Slowest relaxation of a stirred mixture of 3 species

N particles react by
2A ⇌ 2C, k = 4 forward, 1 back
A + C ⇌ 2B, k = 3 forward, 6 back
B + C ⇌ 2C, k = 6 forward, 3 back
at rates k·nn′/N, or k·n(n − 1)/N for like reactants. Bound the master equation's least nonzero decay rate Δ, over all compositions, as N → ∞.

All bounds are rounded outwards (lower ones down, upper ones up). The percentage width comes from the printed bounds.

Write dp/dt = −Hp/N. Detailed balance holds at A:B:C = 1:1:2, so H is similar to a sum of positive terms hᵢⱼ, one for each pair of particles. Two particles: H = [[8,0,−2], [0,6,−6], [−8,−6,8]] on AA,BC,CC; H = [[3,−12], [−3,12]] on AC,BB; and H = 0 on any other pair. So a pair term has norm 15.

Upper bounds. The fractions obey a′ = −8a² − 3ac + 6b² + 2c², b′ = 6ac − 12b² − 6bc + 3c², c′ = 8a² − 3ac + 6b² + 6bc − 5c². Near an equilibrium, linear observables are eigenfunctions up to an error of order 1/√N, so each nonzero eigenvalue x of the linearized dynamics is at least Δ. Its matrix is minus the Jacobian. For example, by composition A:B:C,
1:1:2 has [[22,−12,−5], [−12,36,−12], [−10,−24,17]]/4, x(4x − 27)(x − 12) = 0, so Δ ≤ 27/4.

Lower bounds. H² sums products of pair terms that coincide (≥ 0), share one particle (T) or are disjoint (R ≥ 0). If T + tR ≥ κH for n particles and some fixed t, averaging over the n-subsets of N particles gives T + tR(n − 3)/(N − 3) ≥ κH(N − 2)/(n − 2). For large N the left side is at most H², so Δ ≥ κ/(n − 2). For n = 3, κ is the least generalized eigenvalue away from the zero mode. On the class of connected states on which H acts:
AAA,AAB,AAC,ABB,ABC,ACC,BBB,BBC,BCC,CCC: H = [[24,0,0,0,0,−2,0,0,0,0], [0,8,0,0,0,0,0,0,−2,0], [0,0,14,−12,0,0,0,0,0,−6], [0,0,−6,12,0,0,0,0,0,0], [0,0,0,0,9,−6,−36,0,0,0], [−24,0,0,0,−6,14,0,−12,0,0], [0,0,0,0,−3,0,36,0,0,0], [0,0,0,0,0,−6,0,24,−6,0], [0,−8,0,0,0,0,0,−12,20,−18], [0,0,−8,0,0,0,0,0,−12,24]], T = [[384,0,0,0,0,−44,0,24,0,0], [0,0,0,0,0,0,0,0,−24,36], [0,0,146,−132,0,0,0,0,48,−132], [0,0,−66,36,0,0,0,0,0,36], [0,0,0,0,108,−54,−1080,72,0,0], [−528,0,0,0,−54,146,216,−276,72,0], [0,0,0,0,−90,18,864,0,0,0], [144,0,0,0,36,−138,0,396,−180,108], [0,−96,96,0,0,72,0,−360,444,−540], [0,96,−176,96,0,0,0,144,−360,492]], κ = −11.13
That proves nothing.

Lower bounds on Δ as n grows. Knabe's version uses only the n-particle gap ε and the pair term's norm, and the other columns are κ/(n − 2):
n | largest matrix | gap ε of H ≥ | Knabe (ε − 15)/(n − 2) | t = 0 | t = 1 | t = 100 | seconds
3 | 10 | 1.838 | none | fails (≈ −11) | fails (≈ −11) | fails (≈ −11) | 0.01
4 | 15 | 6.448 | none | fails (≈ −5.8) | fails (≈ −3.0) | 1.59 | 0.01
5 | 21 | 13.14 | none | fails (≈ −2.6) | 0.282 | 6.677 | 0.02
7 | 36 | 32.18 | 3.436 | fails (≈ −0.20) | 4.05 | 6.720 | 0.02
10 | 66 | 57.07 | 5.25 | 1.33 | 5.60 | 6.733 | 0.04
15 | 136 | 91 | 76/13 | 2.34 | 6.06 | 6.7404 | 0.09
25 | 351 | 158.6 | 6.24 | 3.01 | 6.36 | 6.7448 | 0.5

So 6.7448 ≤ Δ ≤ 27/4, a width of 0.077% of the upper bound. A worst state (uncertified) at n = 25, t = 100 has mean composition 27:24:49%, against 25:25:50% for the best equilibrium above.